Three strictly correlated electrons in a dot of 9 squares

In the continuous plane, the density ρ is constant on unit squares, listed with their lowest corners: A (0,0) 0.5, B (2,0) 0.35, C (0,1) 0.25, D (1,1) 0.2, E (2,1) 0.45, F (0,2) 0.45, G (1,2) 0.3, H (2,2) 0.35, J (3,2) 0.15. Pairs at distance d repel with w = 1/d. V is the least mean repulsion of any plan, a joint distribution of the 3 positions with density ρ.

Bounds on V are rounded outwards (lower ones down, upper ones up). Gaps come from the printed numbers.

With ∫rρ = (4.75, 4.9) and ∫r²ρ = 21.000, the mean d² of a pair is at most (21.000 − 46.573/3) ≈ 5.476, which would need a fixed centre of mass. As w is falling and convex in d², V ≥ 1.282.

A plan on cell centres becomes a continuous one, with the same distances, when all particles slide together across their cells. This one gives V ≤ 1.485:
probability | cells | d² | repulsion, rounded
0.05 | ABG | 4, 5, 5 | 0.5000 + 0.4472 + 0.4472 = 1.3944
0.2 | AEF | 5, 4, 5 | 0.4472 + 0.5000 + 0.4472 = 1.3944
0.25 | AEG | 5, 5, 2 | 0.4472 + 0.4472 + 0.7071 = 1.6015
0.25 | BCH | 5, 4, 5 | 0.4472 + 0.5000 + 0.4472 = 1.3944
0.05 | BFH | 8, 4, 4 | 0.3536 + 0.5000 + 0.5000 = 1.3536
0.05 | DFH | 2, 2, 4 | 0.7071 + 0.7071 + 0.5000 = 1.9142
0.15 | DFJ | 2, 5, 9 | 0.7071 + 0.4472 + 0.3333 = 1.4876

For a lower bound, take any plan and round each coordinate up or down at random, independently and without bias, to a mesh of spacing h. That adds a variance of h²/6 on average, so if w″ ≤ κ the repulsion rises by at most κh²/6 for each pair and axis, or κh² in all. Lowering 1/d to (3c² − d²)/(2c³) for d < c makes κ = 2/c³. Whatever the plan, each cell's weight goes equally to its corners, giving node occupations m. So for any potential u on the nodes, the rounded plan costs at least the mesh bound, Σmu + min(repulsion − Σu), minimized over all their configurations. For h = 1 and c = 2.4, with an optimal u rounded:
y = 0, x = 0, 1, 2, 3: m = 0.125, 0.125, 0.0875, 0.0875; u = 0.076, 0.204, 0.233, 0.096
y = 1, x = 0, 1, 2, 3: m = 0.1875, 0.2375, 0.25, 0.2; u = 0.257, 0.441, 0.45, 0.278
y = 2, x = 0, 1, 2, 3, 4: m = 0.175, 0.3, 0.325, 0.2375, 0.0375; u = 0.302, 0.494, 0.504, 0.331, 0.056
y = 3, x = 0, 1, 2, 3, 4: m = 0.1125, 0.1875, 0.1625, 0.125, 0.0375; u = 0.185, 0.348, 0.348, 0.203, 0
Rounded down, Σmu is 0.9983 and the minimum is 0.2471, with particles at (1, 1), (1, 1) and (3, 3).

Finer meshes, with upper bounds from sliding plans across cells of side h (the best of which stands for V in gap/V), give
h | nodes | c | mesh bound | κh², rounded up | V ≥ | V ≤ | gap/V | time
1 | 18 | 2.4 | 1.245 | 0.145 | 1.100 | 1.485 | 28% | 0.03 s
1/2 | 53 | 2.1 | 1.332 | 0.054 | 1.278 | 1.412 | 9.6% | 0.06 s
1/3 | 106 | 2 | 1.352 | 0.028 | 1.324 | 1.399 | 5.4% | 0.2 s
1/4 | 177 | 1.9 | 1.365 | 0.019 | 1.346 | 1.395 | 3.5% | 0.9 s
1/6 | 373 | 1.9 | 1.368 | 0.009 | 1.359 | 1.392 | 2.4% | 7 s

Averages over the finest plan (uncertified):
one electron in | the others' centre | nearest neighbour
A, around (0.5, 0.5) | (1.9, 2.1) | 2.1
B, around (2.5, 0.5) | (1.4, 2.1) | 2.0
C, around (0.5, 1.5) | (2.4, 1.6) | 2.0
D, around (1.5, 1.5) | (1.8, 2.0) | 1.9
E, around (2.5, 1.5) | (0.9, 1.7) | 1.9
F, around (0.5, 2.5) | (2.0, 1.4) | 1.9
G, around (1.5, 2.5) | (1.6, 1.0) | 1.9
H, around (2.5, 2.5) | (1.3, 1.3) | 1.9
J, around (3.5, 2.5) | (1.0, 1.6) | 2.1